Frustrating spins 1 on a 5-site fragment of the triangular lattice

All 5 sites have spin s = 1. H = Σ J Sᵢ·Sⱼ over 6 bonds:
J = 1 on 1–2, 2–4, 3–4, 4–5
J = x on 2–3, 3–5
As x rises from 0, bound the first point x* at which the ground state's total spin changes.

Bounds are rounded outwards (lower ones down, upper ones up), and the intercepts and slopes of the states' lines are rounded up. Percentages come from the printed bounds.

Write H = A + xB. For x ≤ 0, Lieb–Mattis applies to the sublattices {1,4} and {2,3,5}, of spins 2×1 = 2 and 3×1 = 3, so S = 1. Let E be the lowest energy with S = 1, and F that of the other 5 sectors. Certified diagonalization (<0.1 s) gives, at x = 0:
S | multiplets | energy ≥ | slope ⟨B⟩ ≤
0 | 6 | −4.646 | −0.552
1 | 15 | −5.602 | 1.807
2 | 15 | −4.890 | 1.746
3 | 10 | −3.273 | 1.943
4 | 4 | −0.171 | 1.968
The one sector left out has energy ≥ 3.999.

Split B into solvable pieces, with S(…) summing spins:
  S₃·S(2,5) ≥ −1×(2 + 1) = −3
So B ≥ −3. By Weyl, F ≥ −4.89 − 3x while E's state at x = 0 gives E ≤ −5.601 + 1.807x, so x* ≥ 0.711/4.807 ≥ 0.147.

E and F are concave, so they lie above their chords and below their states' lines ⟨A⟩ + x⟨B⟩. The spin holds while one of E's lines is under F's chords, and has changed once one of F's lines is under E's chords. A coarse scan first finds the spin changed at x = 0.5, so start there.
x = 0.5: E ≥ −4.892 with line −4.919 + 0.057x, and F ≥ −5.057 (S = 0) with line −4.556 − 0.999x.
  −5.601 + 1.807x minus F's chord is −0.711 at 0 and 0.3595 at 0.5, so x* ≥ 0.5×0.711/1.0705 ≥ 0.33.
  −4.556 − 0.999x minus E's chord is 1.046 at 0 and −0.1635 at 0.5, so x* ≤ 0.5×1.046/1.2095 ≤ 0.44.
x = 0.4: E ≥ −4.957 with line −5.4 + 1.109x, and F ≥ −4.96 (S = 0) with line −4.581 − 0.943x.
  −5.4 + 1.109x minus F's chord is −0.51 at 0 and 0.0036 at 0.4, so x* ≥ 0.4×0.51/0.5136 ≥ 0.3971.
  −4.581 − 0.943x minus E's chord is 1.021 at 0 and −0.0012 at 0.4, so x* ≤ 0.4×1.021/1.0222 ≤ 0.3996.
x = 0.398: E ≥ −4.959 with line −5.4054 + 1.1217x, and F ≥ −4.9576 (S = 0) with line −4.5823 − 0.9427x.
  [0, 0.398] is safe: at worst, at 0.398, −4.9589 < −4.9576.
  −5.4054 + 1.1217x minus F's chord is −0.0013634 at 0.398 and 0.00328 at 0.4, so x* ≥ 0.398 + 0.002×0.0013634/0.0046434 ≥ 0.3985.
  −4.5823 − 0.9427x minus E's chord is 0.0015054 at 0.398 and −0.00238 at 0.4, so x* ≤ 0.398 + 0.002×0.0015054/0.0038854 ≤ 0.3988.

So 0.3985 ≤ x* ≤ 0.3988. The width is 0.075% of the lower end, and Weyl's bound reached 37% of that end. To first order in x, S = 0 would cross at (−4.646 + 5.602)/(1.807 + 0.552) ≈ 0.405. Classical spins start to cant near 0.333. Further diagonalization finds a ground state with S = 0 at x = 0.4 and 0.5; S = 1 at x = 1, 1.5, 2, 3, 5 and 10.